Onsager's bound for 26 ions in a round harmonic trap

26 classical point ions move in three dimensions: 4 of kind A (charge q = 2, stiffness s = 1), 12 of kind B (charge q = 1, stiffness s = 2) and 10 of kind C (charge q = 3, stiffness s = 3). A pair at distance r has the energy qq′/r, and the trap gives each particle qsρ²/2, where ρ is its distance from the centre. A charge 4 of the same sign is fixed at the centre. Enclose the lowest energy E₀.

Bounds are rounded outwards (lower ones down, upper ones up). Percentage gaps come from the printed bounds.

Onsager's idea is to smear each charge over a ball of radius a. By Newton's theorem that can only lower the repulsions, and it adds the self-energy 3q²/(5a). The result is a charged fluid, whose energy is convex in its density, so it can't lie below the fluid's equilibrium.

The fluid. A layer that encloses the charge y balances at ρ³ = y/s, and adds (3/2)(sy²)^(1/3) per unit charge, whose integral is 0.9(sy⁵)^(1/3). Stiffer kinds lie inside, with empty gaps between them.
kind | y | ρ | energy
C | 4 to 34 | 1.101 to 2.246 | 450.1
B | 34 to 46 | 2.571 to 2.844 | 265.0
A | 46 to 54 | 3.583 to 3.78 | 162.8
The total is 877.9.

Smearing also raises a particle's trap energy by (3/10)qsa². The two costs are least at a³ = q/s, when the ball has the fluid's density, and then total 0.9q²/a. The table uses the unrounded a.
kind | a | cost each | cost in all
A | 1.2599 | 2.85732 | 11.4
B | 0.7937 | 1.13393 | 13.6
C | 1 | 8.1 | 81.0
Subtracting 106.0 gives E₀ ≥ 771.9.

The best of 300 numerical descents gives 771.9 ≤ E₀ ≤ 783.8. Its particles lie at these ρ:
kind | fluid | crystal | 2a | median distance to the nearest particle of any kind
A | 3.58–3.78 | 4 at 3.51–3.52 | 2.52 | 2.32
B | 2.57–2.84 | 12 at 2.58–2.62 | 1.59 | 1.64
C | 1.10–2.25 | 10 at 1.68–1.72 | 2.00 | 1.68

Overlapping balls account for 0.1% of the gap (uncertified, from unrounded values): 1 AC pair within 2.26, the closest at 2.25 (under 0.1%); 21 BC pairs within 1.79, the closest at 1.64 (under 0.1%) and 16 CC pairs within 2.00, the closest at 1.78 (0.1%). The rest is the smeared crystal's energy above the fluid's. Relative to the correlation energy, 94.10, by which the crystal undercuts the 877.9 of the fluid, the gap is 13%. Other shapes, each at its best size, do no better:
smearing | lower bound | gap
hollow spheres | 766.6 | 18%
Gaussian clouds | 768.3 | 16%
balls of one radius, 0.989 | 770.5 | 14%

By the virial theorem the trap holds a third of E₀, so in any ground state its energy is between 257.3 and 261.3.